Order of two Bloch levels at k = (0, 1, 0) in a base-centred monoclinic lattice with space group C2/c

A particle in the infinite continuum has H = −∇² + V, with

V = −2 C₁ + 1.5 C₂ − 2 C₃
C₁ = cos x cos y
C₂ = sin(x − z) sin y
C₃ = sin 2y sin z

The coordinates are the phases bᵢ·r of the conventional cell's reciprocal basis, so ∇² = ∂x² + 0.5∂x∂z + 0.75∂y² + 2∂z², with energies in units of ħ²b₁²/2m. Reciprocal vectors G = (h, j, l) have integer entries with h + j even, and |G|² = h² + 0.5hl + 0.75j² + 2l².

At Bloch vector k = (0, 1, 0), sector A is even under (x, y, z) → (−x, y, −z + π), and odd under (x, −y, z + π). Sector B is even under (−x, y, −z + π) and (x, −y, z + π). Bound their lowest levels, E_A and E_B, and Δ = E_B − E_A.

Bounds are rounded outwards (lower ones down, upper ones up). Percentages, and bounds on Δ for this V, come from the printed numbers.

Term by term V ≥ −(2×1 + 1.5×1 + 2×1) = −5.5, and subdividing the cell proves V ≥ v = −4.49.

Sector A has symmetrized waves of kinetic energy 0.75, 2.5, 2.75, …, of which nine are needed.

function | kinetic energy t | mean square
f₁ = sin y | 0.75 | 1/2
f₂ = sin(x − z) | 2.5 | 1/2
f₃ = cos y sin z | 2.75 | 1/4
f₄ = cos x sin 2y | 4 | 1/4
f₅ = sin(x − z) cos 2y | 5.5 | 1/4
f₆ = sin(2x − z) cos y | 5.75 | 1/4
f₇ = cos 3y sin z | 8.75 | 1/4
f₈ = cos(2x − 2z) sin y | 10.75 | 1/4
f₉ = cos(x − 2z) sin 2y | 11 | 1/4

C₁f₁ = (1/2) f₄
C₂f₁ = (1/2) f₂ − (1/2) f₅
C₃f₁ = (1/2) f₃ − (1/2) f₇
Vf₁ = 0.75 f₂ − f₃ − f₄ − 0.75 f₅ + f₇
C₁f₂ = −(1/2) f₃ + (1/2) f₆
C₂f₂ = (1/2) f₁ − (1/2) f₈
C₃f₂ = −(1/2) f₄ + (1/2) f₉
Vf₂ = 0.75 f₁ + f₃ + f₄ − f₆ − 0.75 f₈ − f₉

So f₁ has energy θ = 0.75, and squared couplings (after normalization) w₂ = 0.75² = 0.5625, w₃ = 1²/2 = 0.5, w₄ = 1²/2 = 0.5, w₅ = 0.75²/2 = 0.28125 and w₇ = 1²/2 = 0.5. Orthogonal to f₁ and f₂, H ≥ t + v ≥ 2.75 − 4.49 = −1.74. So E = −2.21 is a lower bound if the Schur complement of H − E on f₁ and f₂ is nonnegative. Each other function lowers that by at most the product of its couplings over t + v − E, which leaves 1/2 × [[a, b], [b, c]], with
a = 2.96 − 0.5/0.47 − 0.5/1.72 − 0.28125/3.22 − 0.5/6.47 ≥ 1.44
c = 4.71 − 0.5/0.47 − 0.5/1.72 − 0.5/3.47 − 0.28125/8.47 − 0.5/8.72 ≥ 3.12
|b| = |0.75 + 0.5/0.47 + 0.5/1.72| ≤ 2.105
As a > 0 and ac ≥ b², E_A ≥ −2.21. From above, f₁ + u f₂ has energy (0.75 + 1.5 u + 2.5 u²)/(1 + u²), and u = −0.37 gives E_A ≤ 0.48.

Sector B starts at t = 0.75, 1, 2.75, …, of which nine are needed.

function | t | mean square
g₁ = cos y | 0.75 | 1/2
g₂ = cos x | 1 | 1/2
g₃ = sin y sin z | 2.75 | 1/4
g₄ = cos x cos 2y | 4 | 1/4
g₅ = cos 2x cos y | 4.75 | 1/4
g₆ = sin(x − z) sin 2y | 5.5 | 1/4
g₇ = sin(2x − z) sin y | 5.75 | 1/4
g₈ = sin(x + z) sin 2y | 6.5 | 1/4
g₉ = sin 3y sin z | 8.75 | 1/4

C₁g₁ = (1/2) g₂ + (1/2) g₄
C₂g₁ = (1/2) g₆
C₃g₁ = (1/2) g₃ + (1/2) g₉
Vg₁ = −g₂ − g₃ − g₄ + 0.75 g₆ − g₉
C₁g₂ = (1/2) g₁ + (1/2) g₅
C₂g₂ = −(1/2) g₃ + (1/2) g₇
C₃g₂ = −(1/2) g₆ + (1/2) g₈
Vg₂ = −g₁ − 0.75 g₃ − g₅ + g₆ + 0.75 g₇ − g₈

Here θ = 0.75, and w₂ = 1² = 1, w₃ = 1²/2 = 0.5, w₄ = 1²/2 = 0.5, w₆ = 0.75²/2 = 0.28125 and w₉ = 1²/2 = 0.5. Keeping g₁ and g₂, with E = −2.26 below 2.75 − 4.49:
a = 3.01 − 0.5/0.52 − 0.5/1.77 − 0.28125/3.27 − 0.5/6.52 ≥ 1.603
c = 3.26 − 0.28125/0.52 − 0.5/2.52 − 0.5/3.27 − 0.28125/3.52 − 0.5/4.27 ≥ 2.17
|b| = |−1 − 0.375/0.52 − 0.375/3.27| ≤ 1.836
As a > 0 and ac ≥ b², E_B ≥ −2.26. From above, g₁ + u g₂ has energy (0.75 − 2 u + u²)/(1 + u²), and u = 0.88 gives E_B ≤ −0.13.

So far −2.74 ≤ Δ ≤ 2.08, which leaves the order open. Now let P project on a sector's n functions of least kinetic energy, listed above or not. Ritz's upper bound ignores the rest. Schur's lower bound keeps the couplings to them, but lowers V to −4.49 among them. Aronszajn's lowers W = V + 4.49 ≥ 0 to WP(PWP)⁻¹PW, and also bounds the second level, which Temple's inequality needs.

sector | n | Ritz (upper) | Schur | Aronszajn | Temple | (upper − best lower)/splitting | time
A | 1 | 0.75 | −2.32 | −2.09 | no bound | 626% | 2 ms
A | 3 | 0.15 | −1.41 | −1.12 | no bound | 280% | 2 ms
A | 7 | −0.16 | −0.51 | −0.44 | −1.10 | 62% | 2 ms
A | 16 | −0.289 | −0.339 | −0.335 | −0.474 | 10% | 3 ms
A | 36 | −0.32206 | −0.32282 | −0.32279 | −0.32856 | 0.16% | 5 ms
A | 81 | −0.3226696 | −0.3226799 | −0.3226796 | −0.3228227 | 0.0022% | 10 ms
A | 179 | −0.32267869 | −0.32267871 | −0.32267871 | −0.32267901 | 4.4×10⁻⁶% | 48 ms
B | 1 | 0.75 | −3.75 | −3.51 | no bound | 939% | 4 ms
B | 3 | −0.38 | −1.33 | −1.17 | no bound | 174% | 4 ms
B | 7 | −0.64 | −0.91 | −0.87 | −1.17 | 51% | 4 ms
B | 17 | −0.764 | −0.781 | −0.780 | −0.834 | 3.5% | 5 ms
B | 39 | −0.77596 | −0.77645 | −0.77643 | −0.77995 | 0.10% | 7 ms
B | 86 | −0.7763612 | −0.7763651 | −0.7763650 | −0.7764186 | 0.00084% | 15 ms

Hence −0.45368631 ≤ Δ ≤ −0.45368249, and B is lower. Among all the levels at this k (uncertified), E_A is band 2 and E_B is band 1.

First-order perturbation theory gives Δ = 0, missing the splitting. Second order gives 0.75 − 0.5625/1.75 − 0.5/2 − 0.5/3.25 − 0.28125/4.75 − 0.5/8 ≈ −0.097 for A, which is provably too high, by about 50% of |Δ|. For B it gives 0.75 − 1/0.25 − 0.5/2 − 0.5/3.25 − 0.28125/4.75 − 0.5/8 ≈ −3.776, which is provably too low, by about 661% of |Δ|.

With λV in place of V, the two unrounded second-order sums predict Δ ≈ −3.679 λ².

λ | predicted | certified Δ
−1 | −3.68 | [−0.540, −0.539]
0.25 | −0.230 | [−0.142, −0.141]
0.5 | −0.920 | [−0.314, −0.313]
1 | −3.68 | [−0.454, −0.453]
2 | −14.7 | [−0.355, −0.354]
4 | −58.9 | [−0.140, −0.139]